Entropy of a five-state model with exclusions on the square lattice

Each site of the infinite square lattice is in one of the states a, b, c, d, e. Nearest neighbours may not form the pairs bc, bd, be, cd, ce, de or ee, in either order. All allowed configurations have weight 1. Bound κ = lim Z^(1/N), where Z sums these weights on a rectangle of N sites with free boundaries. The entropy per site is ln κ.

Bounds are rounded outwards (lower ones down, upper ones up). Gaps and percentages come from the printed numbers.

Let λₙ and μₙ be the growth factors of Z per row on an open strip and on a cylinder, with rows of n sites. Building Z column by column instead uses a matrix S that is symmetric, because the weights are mirror symmetric. Rayleigh's principle for S, with half of a strip as trial vector, gives κ^(n−m) ≥ λₙ/λₘ for odd m < n, and tr Sⁿ gives κⁿ ≤ μₙ for even n (Calkin–Wilf).

Each growth factor is the top eigenvalue of a transfer matrix T. Rows equivalent under spatial symmetry, exchanging c with d or exchanging b with c form one class. Entry (i, j) sums the weights of all rows of class j that can follow one of class i. Rows that are forbidden, or that nothing can follow, are left out.

Strip of 1, on a, b, e: T = [1 3 1; 1 1 0; 1 0 0] has the characteristic factor x³ − 2x² − 3x + 1, so λ₁ ≈ 2.9122.
Strip of 2, on aa, ab, ae, bb: T = [1 6 2 3; 1 4 1 1; 1 3 1 0; 1 2 0 1] has the characteristic factor x⁴ − 7x³ − x² + 10x − 2, so λ₂ ≈ 6.9425. Closing it changes nothing, so μ₂ = λ₂.
Strip of 3, on aaa, aab, aae, aba, abb, aea, bab, bac, bae, bbb, eae: T = [1 6 2 3 6 1 3 6 6 3 1; 1 4 1 3 4 1 1 2 1 1 0; 1 3 1 3 3 1 0 0 0 0 0; 1 6 2 1 2 0 3 6 6 1 1; 1 4 1 1 2 0 1 2 1 1 0; 1 6 2 0 0 0 3 6 6 0 1; 1 2 0 3 2 1 1 0 0 1 0; 1 2 0 3 2 1 0 1 0 0 0; 1 1 0 3 1 1 0 0 0 0 0; 1 2 0 1 2 0 1 0 0 1 0; 1 0 0 3 0 1 0 0 0 0 0] maps (39, 23, 17, 29, 16, 25, 15, 14, 11, 10, 9) to (653, 388, 285, 486, 273, 415, 254, 243, 190, 171, 151), so 415/25 ≤ λ₃ ≤ 243/14. Numerically, λ₃ ≈ 16.916.
Cylinder of 3, on aaa, aab, aae, abb, bbb: T = [1 9 3 9 3; 1 7 2 5 1; 1 6 2 3 0; 1 5 1 3 1; 1 3 0 3 1] maps (15, 10, 8, 7, 5) to (207, 141, 112, 99, 71), so 207/15 ≤ μ₃ ≤ 71/5. Numerically, μ₃ ≈ 14.068.
Cylinder of 4, on aaaa, aaab, aaae, aabb, abab, abac, abae, abbb, aeae, bbbb: T = [1 12 4 12 6 12 12 12 2 3; 1 10 3 8 4 8 7 6 1 1; 1 9 3 6 3 6 6 3 1 0; 1 8 2 6 2 4 2 4 0 1; 1 8 2 4 4 6 6 4 1 1; 1 8 2 4 3 7 6 2 1 0; 1 7 2 2 3 6 6 1 1 0; 1 6 1 4 2 2 1 4 0 1; 1 6 2 0 3 6 6 0 1 0; 1 4 0 4 2 0 0 4 0 1] maps (32, 22, 18, 14, 17, 16, 14, 10, 12, 7) to (1163, 791, 641, 501, 607, 579, 503, 365, 443, 257), so 641/18 ≤ μ₄ ≤ 443/12. Numerically, μ₄ ≈ 35.999.

Each eigenvalue lies between a Rayleigh quotient and the largest ratio (Tv)ᵢ/vᵢ of a positive vector (Collatz–Wielandt), and what follows uses those enclosures unrounded, or the exact values. The table takes the best m, and gives the least gap so far in ln κ over the entropy, Δ ≈ 0.889 per site. The time at n = 5 includes finding μ₅.
n | m | κ ≥ | κ ≤ | gap/Δ | time
2 | 1 | 2.3839 | 2.6349 | 11% | <0.01 s
3 | 1 | 2.4100 | – | 10% | <0.01 s
4 | 3 | 2.4312 | 2.4495 | 0.84% | 0.02 s
5 | 3 | 2.4316 | – | 0.83% | 0.06 s
6 | 5 | 2.4319 | 2.4349 | 0.14% | 0.6 s
7 | 5 | 2.4319 | – | 0.14% | 0.6 s
8 | 7 | 2.43192 | 2.43258 | 0.031% | 17 s

Parity matters here: λ₃/λ₂ = 2.4365 exceeds κ and μ₃^(1/3) = 2.414 is below κ.

Altogether 0.88868 ≤ ln κ ≤ 0.88896. Averaging each interaction independently, like Pauling, gives κ ≈ 5 × (12/25)² = 1.1520, whose logarithm lies 84% of Δ below the lower bound.